The Neumann gap of a hexomino

· A B
C D ·
E F ·

With ∂ψ/∂n = 0 on the boundary of these 6 unit squares, the continuum −∇² has λ₁ = 0. Bound λ₂. Does the Payne–Weinberger bound for convex regions survive?

Bounds are rounded outwards (lower ones down, upper ones up). Widths come from the printed bounds.

Let m be the mean of ψ on a square. Over adjacent pairs, Σ(m − m′)² ≤ ∫|∇ψ|², and the variance within the squares is at most ∫|∇ψ|²/π². Adding the variances between and within them gives 1/λ₂ ≤ 1/a + 1/π², where a is the gap of the squares' graph Laplacian.

Dropping EF leaves a tree. Join every pair of squares by its path. By Cauchy–Schwarz, 6/a is at most the largest total length of the paths through one link.

link | smaller side | sizes | each side's summed distances to it | total length
AD | AB | 2, 4 | 1, 4 | 2×4 + 4×1 + 2×4 = 20
CD | CE | 2, 4 | 1, 4 | 2×4 + 4×1 + 2×4 = 20
AB | B | 1, 5 | 0, 8 | 5 + 8 = 13
CE | E | 1, 5 | 0, 8 | 5 + 8 = 13
DF | F | 1, 5 | 0, 6 | 5 + 6 = 11

So a ≥ 3/10 and λ₂ ≥ 0.291. The full Laplacian has the diagonal (2, 1, 2, 3, 2, 2). With 0.438 taken off it, the pivots are 1.56, −0.078, 1.56, 6.52, 0.859, 0.0047. Only B's is negative, so a > 0.438 and λ₂ ≥ 0.419. From above, try a bilinear ψ with these corner values:

  ·  14  18  22
 −9   1  12  23
−11  −9  −7   ·
−14 −13 −13   ·

Summed from A to F, ∫|∇ψ|² = (928 + 424 + 496 + 1596 + 88 + 160)/6 = 1846/3, ∫ψ² = (5008 + 12856 + 1996 + 798 + 5014 + 4048)/36 = 7430/9 and ∫ψ = 0. Without its mean, ψ gives λ₂ ≤ 0.746. On triangles of diameter h, Crouzeix–Raviart elements with Liu's correction, and conforming linear ones, give these lower and upper bounds:

h | edges | lower | upper | width/upper | time
1 | 42 | 0.521 | 0.751 | 31% | 9 ms
1/2 | 156 | 0.576 | 0.662 | 13% | 20 ms
1/4 | 600 | 0.599 | 0.632 | 5.2% | 40 ms
1/8 | 2352 | 0.608 | 0.622 | 2.3% | 0.1 s (also bounding λ₃ to λ₆)

The farthest corners are 3 apart across and 3 in height. For a convex region, Payne and Weinberger would give λ₂ ≥ π²/18 = 0.548. Here it happens to hold, since λ₂ ≥ 0.608.